Two coupled potential curves

(a) A particle on the line with two internal states has H = −d²/dx² + [[V₁, C], [C, V₂]] (ħ²/2m = 1), with V₁ = x², V₂ = 4x² and C = x/2. Enclose its lowest energy E₀.
(b) As in (a), with V₂ = 4x² + 1.

Bounds are rounded outwards (lower ones down, upper ones up). Gaps and percentages come from the rounded numbers as printed.

(a) Each channel obeys −d²/dx² ≥ W′ − W² with a W of its own. So with Uᵢ = Vᵢ + Wᵢ′ − Wᵢ², H ≥ E if U₁ > E and (U₁ − E)(U₂ − E) ≥ C² everywhere.

Take W₁ = W₂ = x, and E = 9/10. Then
  U₁ − E = 1/10
  U₂ − E = 3x² + 1/10
  (U₁ − E)(U₂ − E) − C² = x²/20 + 1/100
so E₀ ≥ 9/10 = 0.9.

Upper bound. Put exp(−a(x − bᵢ)²/2) in channel i, with overlap exp(−a(b₁ − b₂)²/4). For a = 1, b₁ = 0 and b₂ = 1, the channels' energies are 1/2 + 1/2 = 1 and 1/2 + 2 + 4 = 13/2, and their coupling is e^(−1/4)/4. So E₀ ≤ 15/4 − √((11/4)² + e^(−1/2)/16) < 0.994.

So 0.900 ≤ E₀ ≤ 0.994, a gap of 9.3% of the height above the lower adiabatic curve's minimum (1.01). Numerically (uncertified) E₀ ≈ 0.9775. On the same scale the lower bound misses it by 7.7%, and the upper by 1.6%.

(b) Take W₁ = W₂ = 19x/20, and E = 23/25. Then
  U₁ − E = 39x²/400 + 3/100
  U₂ − E = 1239x²/400 + 103/100
  (U₁ − E)(U₂ − E) − C² = 48321x⁴/160000 − 1133x²/20000 + 309/10000 = (12463/480000)(x² − 12/11)² + 53x⁴/192
so E₀ ≥ 23/25 = 0.92.

For a = 1, b₁ = 0 and b₂ = 1, the channels' energies are 1/2 + 1/2 = 1 and 1/2 + 2 + 5 = 15/2, and their coupling is e^(−1/4)/4. So E₀ ≤ 17/4 − √((13/4)² + e^(−1/2)/16) < 0.995.

So 0.920 ≤ E₀ ≤ 0.995, a gap of 7.6% of the height above the lower adiabatic curve's minimum (0.981). Numerically (uncertified) E₀ ≈ 0.9811. On the same scale the lower bound misses it by 6.2%, and the upper by 1.4%.